Choosing operators to bound an observable: 5 electrons in 5 orbitals of ON···H···BeH with H1 1.07 Å from N and 2.57 Å from Be

The reacting complex ON···H···BeH, with H1 1.07 Å from N and 2.57 Å from Be, in a straight line. It lies in the xy plane. We keep 5 electrons in 5 localized ROHF/def2-SVP orbitals of the doublet, and freeze the other 16. Filled in the mean field: 1 = p(O), 2 = σ(H1–N). Half filled: 3 = sp(Be). Empty: 4 = pz(Be), 5 = σ*(H1–N).

Let a_p and b_p remove an up and a down electron from orbital p, and E_pq = a_p†a_q + b_p†b_q. Then H = Σ h_pq E_pq + ½ Σ (pq|rs) (E_pq E_rs − δ_qr E_ps) is defined by these rounded integrals, with h_pq = h_qp and (pq|rs) = (qp|rs) = (rs|pq). Any others are set to zero. That can drop small repulsion integrals, apart from their mean field, which we add to h. With that and the rounding, this H is only a model of the active space. Energies are in millihartree.
h11 = −2171, h22 = −2521, h33 = −1115, h44 = −799, h55 = −1498, h12 = −98, h13 = −21, h15 = 7, h23 = 82, h25 = 107, h35 = −176
(11|11) = 797, (11|22) = 333, (11|33) = 158, (11|44) = 123, (11|55) = 319, (22|22) = 775, (22|33) = 240, (22|44) = 169, (22|55) = 670, (33|33) = 402, (33|44) = 330, (33|55) = 262, (44|44) = 365, (44|55) = 186, (55|55) = 644
(12|12) = 5, (13|13) = 2, (15|15) = 13, (23|23) = 12, (25|25) = 168, (34|34) = 45, (35|35) = 22, (45|45) = 3
(11|12) = 16, (11|13) = 31, (11|15) = 58, (11|23) = −21, (11|25) = −47, (11|35) = 36, (22|12) = −9, (22|15) = −36, (22|23) = −56, (22|25) = −46, (22|35) = 69, (33|12) = −7, (33|13) = −12, (33|15) = −10, (33|23) = 18, (33|25) = 30, (33|35) = −34, (44|12) = −4, (44|13) = −9, (44|15) = −5, (44|23) = 13, (44|25) = 19, (44|35) = −37, (55|12) = −11, (55|13) = −3, (55|15) = −37, (55|23) = −36, (55|25) = −3, (55|35) = 60
(12|15) = 2, (12|23) = −2, (12|25) = −18, (13|15) = 4, (13|23) = −2, (13|25) = −4, (13|35) = 2, (15|25) = −10, (15|35) = −3, (23|25) = 29, (23|35) = −9, (24|34) = 2, (25|35) = −15, (34|45) = −10

E₀ is the lowest energy of this finite-basis H for 5 electrons with total spin 1/2. ⟨H⟩ is linear in the moments γ_pq = ⟨E_pq⟩ and Γ(pq|rs) = ⟨E_pq E_rs⟩ − δ_qr γ_ps, the spin-free one- and two-electron reduced density matrices (RDMs). As H is real, we can take the state to be real, with γ_pq = γ_qp and Γ(pq|rs) = Γ(rs|pq) = Γ(qp|sr). Minimizing ⟨H⟩ over all values of the moments that meet a chosen set of necessary conditions is a semidefinite program, and gives a lower bound (the variational 2-RDM method, or bootstrap).

Our operators are the excitations E_pq, the triplet excitations M_pq = √6 b_p†a_q, the singlet pairs S_pq = b_q a_p + b_p a_q, the triplet pairs T_pq = √6 a_q a_p, the hole pairs S† and T†, and c_p = √2 a_p and c†. The square roots only clear fractions. Averaging a state over all directions of its spin leaves γ and Γ unchanged, so we always do so, for trial states too. Then γ and Γ determine the averages of our operators' products. Normal ordering gives
⟨M_pq†M_rs⟩ = 3δ_pr γ_qs − Γ(qp|rs) − 2Γ(qs|rp)
⟨S_pq†S_rs⟩ = Γ(pr|qs) + Γ(ps|qr)
⟨T_pq†T_rs⟩ = Γ(pr|qs) − Γ(ps|qr)
For holes, add 2δ_pq w_rs + 2δ_rs w_pq − δ_ps w_rq − δ_rq w_ps to each Γ(pq|rs), where w = δ − γ.

The N-representability conditions that we impose are:
- Sum rules, two for the number of electrons and one for the total spin: Σ γ_pp = 5, Σ_r Γ(pq|rr) = 4γ_pq and Σ Γ(pq|qp) = −4.
- Box bounds: 0 ≤ γ_pp ≤ 2, 0 ≤ Γ(pp|qq) ≤ 4, and any other γ is within ±1 and Γ within ±2.
- ⟨A†A⟩ ≥ 0 for each single operator A above.
- The square O†O has ⟨O†O⟩ ≥ 0 for every real combination O of the operators in a chosen basis, so that their moment matrix ⟨A†B⟩ is positive semidefinite. It has a block for each type of operator, and the constant 1 counts as type E. Complete blocks give the P (S, T), Q (S†, T†) and G (E, M) conditions.

This H is small enough to diagonalize, so we do that first. To make a trial state, we take the main kets of the exact lowest state, and optimize and round their amplitudes. This trial state, which we don't normalize, gives an upper bound. In its kets, pq creates the singlet pair a_p†b_q† + a_q†b_p†, pp creates a_p†b_p†, and a lone p creates a_p†.
ψ = 100|11 22 3⟩ − 9|11 55 3⟩ + 2|11 33 5⟩ − |11 35 2⟩ − |11 55 2⟩ − |12 55 3⟩ − |22 55 3⟩
Its energy is U ≈ −6839.513, and its correlation energy, counted from its first ket, is 16.5. The orbitals hold 2.00, 1.98, 1.00, 0.00 and 0.02 electrons. By the gap we mean U minus the lower bound, and by a gain or loss a rise or fall of the lower bound. We also solve with complete blocks beforehand, and use that bound and E₀ to judge our progress and decide when to stop.

We want to bound X = γ55 in the lowest state with this number and spin. It is the number of electrons in orbital 5, and is 0.0174 in ψ. That lowest state has ⟨H⟩ ≤ U, so we add that to the conditions, and find the least and the greatest X that they allow. We start from 51 operators, and drop 11 that add little to the energy's bound. That gives this basis:
Block E: all but E14, E31, E41, E42 and E44
Block M: all but M14, M33, M41, M42, M45 and M54

We first find the interval that complete blocks allow, so that we can stop if ours gets nearly as narrow. At each step we look for single operators or groups of up to three that would rule out the solution at either end, and shortlist them by cheap estimates that use ψ. We try each candidate by solving for both ends again, and keep the one that narrows the interval most per operator. Those that we show or work through are picked afterwards: the winner, the best for each end and for the energy, and a sample that favours the better ones. We give each with the lowest eigenvalue that its block would have at each end's solution, and with what it would gain for the energy's own lower bound. The ends are rounded outwards, and their rises and falls follow from the rounded ends. Choices are made before rounding, and ties or very near ties are broken arbitrarily. Gains, losses and computed bounds follow from the rounded gaps, so a very small gain or loss shows as zero. Moments, matrix entries, weights and other diagnostics are each rounded from unrounded values, so they can disagree in the last digits, or show as zero when small. Numbers are computed in floating point unless they are called proved. Proved bounds are also rounded outwards, and the proof rounds U up. By the minimizer we mean the optimal moments, taken near their analytic centre if they aren't unique.

Step 1. Now 0.0029 ≤ X ≤ 0.0595, and the gap is 7.29. We try 14 candidates, and show 6.
The solution with the greatest X has Γ(34|34) = −0.19 (0.00 in ψ; coefficient 45 in ⟨H⟩, counting every term with this moment), Γ(33|33) = 0 and Γ(44|44) = 0. For O = S33 + S44,
⟨O†O⟩ = 2Γ(33|33) + 2Γ(44|44) + 4Γ(34|34) = 0.00 + 0.00 − 0.76 = −0.76, against 0.002 in ψ.
add | eigenvalue at the least X | at the greatest | rise of the least X | fall of the greatest | gain for the energy
E41 | −0.000010 | −0.000002 | 0.0000 | 0.0000 | 0.00
M42 | −0.000087 | −0.0011 | 0.0000 | 0.0000 | 0.00
M45 | −0.0012 | −0.000045 | 0.0001 | 0.0000 | 0.01
M54 | −0.00042 | −0.017 | 0.0001 | 0.0003 | 0.02
S33, S44 | −0.36 | −0.37 | 0.0046 | 0.0168 | 4.36
S22†, S33†, S55† | −0.019 | −0.13 | 0.0001 | 0.0023 | 0.17
We keep S33 and S44.

Step 2. Now 0.0075 ≤ X ≤ 0.0427, and the gap is 2.927. We try 20 candidates, and show 9.
The solution with the greatest X has Γ(35|35) = −0.12 (0.00 in ψ; coefficient 22 in ⟨H⟩), Γ(33|33) = 0 and Γ(55|55) = 0.04. For O = S33 + 0.8 S55,
⟨O†O⟩ = 2Γ(33|33) + 1.28Γ(55|55) + 3.2Γ(35|35) = 0.00 + 0.05 − 0.38 = −0.33, against 0.023 in ψ.
add | at the least | at the greatest | rise | fall | energy
E42 | −0.0012 | −0.0011 | 0.0001 | 0.0002 | 0.051
M14 | −0.00080 | −0.00040 | 0.0000 | 0.0000 | 0.000
M33 | −0.00084 | −0.0082 | 0.0001 | 0.0006 | 0.056
M54 | −0.00083 | −0.0027 | 0.0000 | 0.0002 | 0.027
S11 | −0.00022 | −0.00043 | 0.0000 | 0.0000 | 0.002
S23 | −0.011 | −0.012 | 0.0003 | 0.0004 | 0.108
S35 | −0.0026 | −0.012 | 0.0001 | 0.0011 | 0.096
S55 | −0.11 | −0.20 | 0.0009 | 0.0038 | 0.703
S22†, S33† | −0.066 | −0.10 | 0.0001 | 0.0004 | 0.081
We keep S55, which takes a singlet pair from σ*(H1–N).

Step 3. Now 0.0084 ≤ X ≤ 0.0389, and the gap is 2.224. We try 22 candidates, and show 8.
The solution with the greatest X has Γ(25|25) = −0.25 (−0.18 in ψ; coefficient 168 in ⟨H⟩) and Γ(23|35) = 0.12 (0.01 in ψ; coefficient −18 in ⟨H⟩). For A = M25, B = M52 and C = M33,
⟨A†A⟩ = 3γ55 − 2Γ(22|55) − Γ(25|52) = 0.100
⟨A†B⟩ = −3Γ(25|25) = 0.751, ⟨B†B⟩ = 3γ22 − 2Γ(22|55) − Γ(25|52) = 5.88
⟨A†C⟩ = −2Γ(23|35) − Γ(25|33) = −0.241, ⟨B†C⟩ = −2Γ(23|35) − Γ(25|33) = −0.24, ⟨C†C⟩ = 3γ33 − 3Γ(33|33) = 2.98
So O = A − 0.12B + 0.07C has ⟨O†O⟩ = −0.011, against 0.018 in ψ.
add | at the least | at the greatest | rise | fall | energy
E42 | −0.00082 | −0.00053 | 0.0000 | 0.0001 | 0.023
M14 | −0.00014 | −0.000073 | 0.0000 | 0.0000 | 0.000
M33 | −0.0076 | −0.021 | 0.0009 | 0.0032 | 0.534
M42 | −0.000035 | −0.00010 | 0.0000 | 0.0000 | 0.000
S11 | −0.00088 | −0.0020 | 0.0000 | 0.0001 | 0.015
S35 | −0.0020 | −0.014 | 0.0000 | 0.0013 | 0.093
S11†, S33† | −0.030 | −0.046 | 0.0000 | 0.0001 | 0.029
S22†, S33†, S55† | −0.044 | −0.11 | 0.0001 | 0.0022 | 0.221
We keep M33, which flips the spin in sp(Be).

Step 4. Now 0.0093 ≤ X ≤ 0.0357, and the gap is 1.690. We try 20 candidates, and show 7.
The solution with the greatest X has Γ(23|23) = −0.10 (0.00 in ψ; coefficient 12 in ⟨H⟩), Γ(35|35) = −0.014 (0.000 in ψ; coefficient 22 in ⟨H⟩), Γ(25|25) = −0.24 (−0.18 in ψ; coefficient 168 in ⟨H⟩), Γ(22|22) = 1.97, Γ(33|33) = 0.005 and Γ(55|55) = 0.034. For O = S33 + 0.9 S55 + 0.2 S22,
⟨O†O⟩ = 2Γ(33|33) + 1.62Γ(55|55) + 0.08Γ(22|22) + 3.6Γ(35|35) + 0.8Γ(23|23) + 0.72Γ(25|25) = 0.010 + 0.055 + 0.158 − 0.050 − 0.080 − 0.173 = −0.080, against 0.059 in ψ.
add | at the least | at the greatest | rise | fall | energy
M54 | −0.0010 | −0.0013 | 0.0000 | 0.0001 | 0.003
S12 | −0.00061 | −0.0020 | 0.0000 | 0.0001 | 0.009
S15 | −0.000041 | −0.00061 | 0.0000 | 0.0000 | 0.001
S22 | −0.018 | −0.045 | 0.0005 | 0.0020 | 0.268
S11†, S22†, S33† | −0.13 | −0.17 | 0.0010 | 0.0024 | 0.401
S11†, S55† | −0.0014 | −0.0037 | 0.0004 | 0.0014 | 0.196
S22†, S33† | −0.12 | −0.16 | 0.0009 | 0.0021 | 0.346
We keep S22, which takes a singlet pair from σ(H1–N).

Step 5. Now 0.0098 ≤ X ≤ 0.0337, and the gap is 1.422. We try 20 candidates, and show 6.
The solution with the greatest X has Γ(23|23) = −0.073 (0.00 in ψ; coefficient 12 in ⟨H⟩), γ22 = 1.971, γ33 = 0.999, Γ(22|22) = 1.97 and Γ(33|33) = 0.00. For O = S33† + 0.9 S22†,
⟨O†O⟩ = [4 − 4γ33 + 2Γ(33|33)] + 0.81[4 − 4γ22 + 2Γ(22|22)] + 3.6Γ(23|23) = 0.00 + 0.05 − 0.26 = −0.21, against 0.028 in ψ.
add | at the least | at the greatest | rise | fall | energy
E31 | −0.00095 | −0.0026 | 0.0002 | 0.0009 | 0.124
S13 | −0.00023 | −0.000087 | 0.0000 | 0.0000 | 0.000
S35 | −0.0023 | −0.013 | 0.0000 | 0.0012 | 0.098
S11†, S55† | −0.0014 | −0.0035 | 0.0004 | 0.0014 | 0.189
S12†, S33† | −0.022 | −0.034 | 0.0001 | 0.0002 | 0.030
S22†, S33† | −0.11 | −0.11 | 0.0007 | 0.0011 | 0.209
We keep S35, which takes a singlet pair from sp(Be) and σ*(H1–N).

Step 6. Now 0.0098 ≤ X ≤ 0.0325, and the gap is 1.324. We try 18 candidates, and show 7.
The solution with the greatest X has Γ(24|34) = −0.04 (0.00 in ψ; coefficient 4 in ⟨H⟩) and Γ(12|44) = 0.0013 (0.0000 in ψ; coefficient −8 in ⟨H⟩). For A = M24, B = M14 and C = M43,
⟨A†A⟩ = 3γ44 − 2Γ(22|44) − Γ(24|42) = 0.0043
⟨A†B⟩ = −2Γ(12|44) − Γ(14|42) = −0.0025, ⟨B†B⟩ = 3γ44 − 2Γ(11|44) − Γ(14|41) = 0.0010
⟨A†C⟩ = −3Γ(24|34) = 0.112, ⟨B†C⟩ = −3Γ(14|34) = 0, ⟨C†C⟩ = 3γ33 − 2Γ(33|44) − Γ(34|43) = 3.00
So O = A + 0.8B − 0.04C has ⟨O†O⟩ = −0.0032, against 0.0048 in ψ.
add | at the least | at the greatest | rise | fall | energy
E31 | −0.0010 | −0.0025 | 0.0003 | 0.0009 | 0.123
M14 | −0.00052 | −0.0023 | 0.0000 | 0.0000 | 0.000
M42 | −0.00025 | −0.0022 | 0.0000 | 0.0001 | 0.012
M45 | −0.000023 | −0.000039 | 0.0000 | 0.0000 | 0.000
S12 | −0.00070 | −0.0022 | 0.0001 | 0.0002 | 0.015
S11†, S55† | −0.0014 | −0.0039 | 0.0005 | 0.0015 | 0.201
S22†, S33† | −0.11 | −0.089 | 0.0009 | 0.0010 | 0.212
We keep E31, which moves an electron from p(O) to sp(Be).

Step 7. Now 0.0101 ≤ X ≤ 0.0316, and the gap is 1.201. We try 18 candidates, and show 8.
The solution with the greatest X has Γ(15|15) = −0.06 (−0.02 in ψ; coefficient 13 in ⟨H⟩). For A = S11† and B = S55†,
⟨A†A⟩ = 4 − 4γ11 + 2Γ(11|11) = 0
⟨A†B⟩ = 2Γ(15|15) = −0.125, ⟨B†B⟩ = 4 − 4γ55 + 2Γ(55|55) = 3.94
So O = A + 0.03B has ⟨O†O⟩ = −0.0040, against 0.0016 in ψ.
add | at the least | at the greatest | rise | fall | energy
S11†, S55† | −0.0015 | −0.0040 | 0.0005 | 0.0017 | 0.205
M54 | −0.0034 | −0.0087 | 0.0002 | 0.0009 | 0.090
S11 | −0.0016 | −0.0020 | 0.0002 | 0.0002 | 0.018
S25 | −0.0043 | −0.012 | 0.0001 | 0.0006 | 0.063
S11†, S22†, S33† | −0.11 | −0.11 | 0.0010 | 0.0013 | 0.238
S11†, S33† | −0.038 | −0.052 | 0.0001 | 0.0003 | 0.037
S22†, S33† | −0.10 | −0.090 | 0.0009 | 0.0010 | 0.197
S25†, S33† | −0.0042 | −0.012 | 0.0001 | 0.0006 | 0.062
We keep S11† and S55†.

Step 8. Now 0.0106 ≤ X ≤ 0.0299, and the gap is 0.996. We try 21 candidates, and show 9.
The solution with the greatest X has Γ(23|23) = −0.056 (0.00 in ψ; coefficient 12 in ⟨H⟩), γ22 = 1.972, γ33 = 0.999, Γ(22|22) = 1.97 and Γ(33|33) = 0.003. For O = S33† + 0.8 S22†,
⟨O†O⟩ = [4 − 4γ33 + 2Γ(33|33)] + 0.64[4 − 4γ22 + 2Γ(22|22)] + 3.2Γ(23|23) = 0.010 + 0.033 − 0.179 = −0.136, against 0.022 in ψ.
add | at the least | at the greatest | rise | fall | energy
S12 | −0.00068 | −0.0014 | 0.0000 | 0.0001 | 0.013
S23 | −0.0042 | −0.0061 | 0.0002 | 0.0005 | 0.070
S13† | −0.00068 | −0.0027 | 0.0000 | 0.0004 | 0.035
S15† | −0.00051 | −0.0018 | 0.0001 | 0.0006 | 0.056
S22† | −0.0017 | −0.0054 | 0.0001 | 0.0003 | 0.041
S22†, S33† | −0.11 | −0.12 | 0.0013 | 0.0019 | 0.307
S35† | −0.00071 | −0.0018 | 0.0001 | 0.0006 | 0.070
T15, T25, T35 | −0.00067 | 0.0045 | 0.0001 | 0.0000 | 0.000
T23†, T25† | 0.0013 | −0.0024 | 0.0000 | 0.0003 | 0.000
We keep S22† and S33†.

Step 9. Now 0.0119 ≤ X ≤ 0.0280, and the gap is 0.689. We try 23 candidates, and show 6.
The solution with the greatest X has Γ(13|15) = −0.020 (0.000 in ψ; coefficient 8 in ⟨H⟩). For A = S11† and B = S35†,
⟨A†A⟩ = 4 − 4γ11 + 2Γ(11|11) = 0.0004
⟨A†B⟩ = 2Γ(13|15) = −0.041, ⟨B†B⟩ = 2 − γ33 − γ55 + Γ(33|55) + Γ(35|53) = 1.00
So O = A + 0.04B has ⟨O†O⟩ = −0.0013, against 0.0020 in ψ.
add | at the least | at the greatest | rise | fall | energy
S23 | −0.0046 | −0.0061 | 0.0003 | 0.0005 | 0.062
S12† | −0.027 | −0.032 | 0.0001 | 0.0003 | 0.031
S13† | −0.0012 | −0.0032 | 0.0001 | 0.0004 | 0.037
S15† | −0.0011 | −0.0020 | 0.0001 | 0.0006 | 0.049
S35† | −0.0015 | −0.0046 | 0.0002 | 0.0011 | 0.086
T25, T35 | −0.00020 | 0.0055 | 0.0000 | 0.0000 | 0.000
We keep S35†, which puts a singlet pair into sp(Be) and σ*(H1–N).

Step 10. Now 0.01219 ≤ X ≤ 0.02687, and the gap is 0.603. We try 23 candidates, and show 9.
The solution with the greatest X has Γ(23|53) = −0.008 (0.000 in ψ; coefficient −18 in ⟨H⟩) and γ55 = 0.027 (0.017 in ψ). For A = S25† and B = S33†,
⟨A†A⟩ = 2 − γ22 − γ55 + Γ(22|55) + Γ(25|52) = 0.000
⟨A†B⟩ = 2Γ(23|53) = −0.015, ⟨B†B⟩ = 4 − 4γ33 + 2Γ(33|33) = 0.006
So O = A + 0.8B has ⟨O†O⟩ = −0.020, against 0.0014 in ψ.
add | at the least | at the greatest | rise | fall | energy
M14 | −0.00068 | −0.0011 | 0.00000 | 0.00002 | 0.001
M45 | −0.000008 | −0.000011 | 0.00000 | 0.00000 | 0.000
S11 | −0.00017 | −0.000036 | 0.00001 | 0.00001 | 0.000
S23 | −0.0042 | −0.0058 | 0.00034 | 0.00046 | 0.059
S13† | −0.0012 | −0.0018 | 0.00010 | 0.00023 | 0.029
S25† | −0.0061 | −0.013 | 0.00019 | 0.00077 | 0.060
T15, T25 | −0.00033 | 0.0035 | 0.00003 | 0.00000 | 0.000
T25, T35 | −0.00011 | 0.0043 | 0.00001 | 0.00000 | 0.000
T23†, T25† | 0.0011 | −0.00083 | 0.00000 | 0.00011 | 0.002
We keep S25†, which puts a singlet pair into σ(H1–N) and σ*(H1–N).

Step 11. Now 0.01238 ≤ X ≤ 0.02610, and the gap is 0.543. We try 21 candidates, and show 6.
The solution with the greatest X has γ55 = 0.026 (0.017 in ψ) and Γ(22|33) = 1.974 (1.983 in ψ). For A = S25†, B = S11† and C = S23†,
⟨A†A⟩ = 2 − γ22 − γ55 + Γ(22|55) + Γ(25|52) = 0.0002
⟨A†B⟩ = 2Γ(12|15) = 0.0003, ⟨B†B⟩ = 4 − 4γ11 + 2Γ(11|11) = 0.0005
⟨A†C⟩ = −γ35 + Γ(22|35) + Γ(23|52) = −0.0033, ⟨B†C⟩ = 2Γ(12|13) = 0.0029, ⟨C†C⟩ = 2 − γ22 − γ33 + Γ(22|33) + Γ(23|32) = 0.007
So O = A − 0.8B + 0.6C has ⟨O†O⟩ = −0.0042, against 0.0014 in ψ.
add | at the least | at the greatest | rise | fall | energy
E14 | −0.00020 | −0.00018 | 0.00001 | 0.00001 | 0.001
S13 | −0.00015 | −0.000005 | 0.00001 | 0.00000 | 0.000
S23 | −0.0047 | −0.0054 | 0.00039 | 0.00051 | 0.067
S23† | −0.0014 | −0.0029 | 0.00011 | 0.00100 | 0.063
T34, T45 | −0.0017 | −0.0027 | 0.00007 | 0.00027 | 0.024
T23†, T25† | 0.0011 | −0.00039 | 0.00000 | 0.00003 | 0.000
We keep S23†, which puts a singlet pair into σ(H1–N) and sp(Be).

Step 12. Now 0.01249 ≤ X ≤ 0.02510, and the gap is 0.480. We try 22 candidates, and show 10.
The solution with the greatest X has Γ(24|34) = −0.033 (0.000 in ψ; coefficient 4 in ⟨H⟩), Γ(22|33) = 1.98, Γ(23|32) = −0.99 and Γ(44|44) = 0.0003. For O = S44 + 0.07 S23,
⟨O†O⟩ = 2Γ(44|44) + 0.0049[Γ(22|33) + Γ(23|32)] + 0.28Γ(24|34) = 0.0006 + 0.0049 − 0.0092 = −0.0037, against 0.0049 in ψ.
add | at the least | at the greatest | rise | fall | energy
E14 | −0.00022 | −0.00028 | 0.00000 | 0.00000 | 0.001
M14 | −0.00095 | −0.0013 | 0.00000 | 0.00003 | 0.002
M45 | −0.000001 | −0.000033 | 0.00000 | 0.00000 | 0.000
M54 | −0.0049 | −0.0066 | 0.00021 | 0.00052 | 0.051
S11 | −0.00015 | −0.00011 | 0.00001 | 0.00000 | 0.001
S23 | −0.0050 | −0.0058 | 0.00048 | 0.00063 | 0.080
S13† | −0.0016 | −0.0024 | 0.00011 | 0.00020 | 0.026
S44† | −0.00023 | −0.000087 | 0.00004 | 0.00004 | 0.007
T12†, T13†, T23† | −0.00010 | −0.00035 | 0.00000 | 0.00003 | 0.002
T13†, T23†, T25† | −0.00035 | −0.0010 | 0.00001 | 0.00004 | 0.003
We keep S23, which takes a singlet pair from σ(H1–N) and sp(Be).

Step 13. Now 0.01297 ≤ X ≤ 0.02447, and the gap is 0.400. We try 21 candidates, and show 7.
The solution with the greatest X has Γ(13|23) = 0.018 (0.000 in ψ; coefficient −4 in ⟨H⟩), γ11 = 1.999, γ22 = 1.976, γ33 = 1.000, Γ(11|22) = 3.950, Γ(12|21) = −1.974 and Γ(33|33) = 0.001. For O = S12† − S33†,
⟨O†O⟩ = [2 − γ11 − γ22 + Γ(11|22) + Γ(12|21)] + [4 − 4γ33 + 2Γ(33|33)] − 4Γ(13|23) = 0.001 + 0.002 − 0.072 = −0.069, against 0.0008 in ψ.
add | at the least | at the greatest | rise | fall | energy
E14 | −0.000050 | −0.000091 | 0.00000 | 0.00001 | 0.001
M42 | 0 | −0.000073 | 0.00000 | 0.00000 | 0.000
M45 | 0 | −0.000016 | 0.00000 | 0.00000 | 0.000
M54 | −0.0021 | −0.0048 | 0.00007 | 0.00025 | 0.018
S12 | −0.0012 | −0.0023 | 0.00008 | 0.00017 | 0.016
S34, S45 | −0.0015 | −0.0029 | 0.00008 | 0.00026 | 0.019
S12† | −0.031 | −0.035 | 0.00025 | 0.00041 | 0.044
We keep S12†, which puts a singlet pair into p(O) and σ(H1–N).

Step 14. Now 0.01322 ≤ X ≤ 0.02406, and the gap is 0.356. We try 18 candidates, and show 8.
The solution with the greatest X has Γ(25|25) = −0.207 (−0.178 in ψ; coefficient 168 in ⟨H⟩) and Γ(15|35) = 0.009 (0.000 in ψ; coefficient −6 in ⟨H⟩). For A = S13†, B = S22† and C = S55†,
⟨A†A⟩ = 2 − γ11 − γ33 + Γ(11|33) + Γ(13|31) = 0.0001
⟨A†B⟩ = 2Γ(12|32) = 0.0003, ⟨B†B⟩ = 4 − 4γ22 + 2Γ(22|22) = 0.0458
⟨A†C⟩ = 2Γ(15|35) = 0.018, ⟨B†C⟩ = 2Γ(25|25) = −0.414, ⟨C†C⟩ = 4 − 4γ55 + 2Γ(55|55) = 3.95
So O = A − 0.6B − 0.07C has ⟨O†O⟩ = −0.0017, against 0.0018 in ψ.
add | at the least | at the greatest | rise | fall | energy
E42 | −0.000011 | −0.000027 | 0.00000 | 0.00000 | 0.000
S11 | −0.00016 | −0.00012 | 0.00001 | 0.00001 | 0.001
S15 | −0.000009 | −0.000026 | 0.00000 | 0.00000 | 0.000
S25 | −0.00027 | −0.00015 | 0.00000 | 0.00001 | 0.001
S34, S45 | −0.0011 | −0.0021 | 0.00005 | 0.00019 | 0.013
S13† | −0.0016 | −0.0019 | 0.00012 | 0.00020 | 0.022
S44† | −0.000013 | −0.000015 | 0.00000 | 0.00000 | 0.000
T13†, T23†, T25† | −0.00061 | −0.0013 | 0.00001 | 0.00003 | 0.003
We keep S13†, which puts a singlet pair into p(O) and sp(Be).

Step 15. Now 0.01334 ≤ X ≤ 0.02386, and the gap is 0.334. We try 16 candidates, and show 8.
The solution with the least X has Γ(22|55) = 0.0002 (0.0012 in ψ) and Γ(25|52) = −0.0002 (−0.0006 in ψ; coefficient 168 in ⟨H⟩). For A = T25 and B = T15,
⟨A†A⟩ = Γ(22|55) − Γ(25|52) = 0.00047
⟨A†B⟩ = Γ(12|55) − Γ(15|52) = 0.0052, ⟨B†B⟩ = Γ(11|55) − Γ(15|51) = 0.039
So O = A − 0.1B has ⟨O†O⟩ = −0.00018, against 0.0011 in ψ.
add | at the least | at the greatest | rise | fall | energy
E14 | −0.000009 | −0.000027 | 0.00000 | 0.00000 | 0.000
E42 | −0.000010 | −0.000028 | 0.00000 | 0.00001 | 0.000
M54 | −0.0013 | −0.0032 | 0.00003 | 0.00017 | 0.009
S12 | −0.00057 | −0.00077 | 0.00005 | 0.00006 | 0.005
S25 | −0.00012 | −0.00070 | 0.00001 | 0.00001 | 0.001
S15† | −0.000059 | −0.00018 | 0.00003 | 0.00007 | 0.004
T15, T25 | −0.00023 | 0.0011 | 0.00002 | 0.00000 | 0.000
T34, T45 | −0.00040 | −0.0012 | 0.00002 | 0.00012 | 0.005
We keep M54, which moves an electron from pz(Be) to σ*(H1–N) and flips its spin.

We have added 18 operators. We stop here, because little is left to gain in this way. A greedy search for the energy's bound, in which we allow larger groups, would have added E31, M33, S22, S23, S25, S33, S35, S44, S55, S11†, S12†, S13†, S22†, S23†, S25†, S33†, S35† and S55† instead.
basis | least X | greatest X | energy's gap
chosen for X | 0.0133 | 0.0237 | 0.325
chosen for the energy | 0.0133 | 0.0239 | 0.333
complete | 0.0137 | 0.0235 | 0.292

For a proof, we bound H + fX from below with our basis, where 1/|f| is about the multiplier of the energy condition at each end. The certificates, rounded to rational numbers and verified in exact arithmetic, prove that in every state with this number and spin:
⟨H⟩ + 150X ≥ −6837.508, so ⟨H⟩ ≤ −6839.512 gives X ≥ 0.0133.
⟨H⟩ − 110X ≥ −6842.119, so ⟨H⟩ ≤ −6839.512 gives X ≤ 0.0237.
So we have proved 0.0133 ≤ X ≤ 0.0237 in the lowest state of this H with this number and spin. The exact state from our earlier diagonalization has X ≈ 0.0181.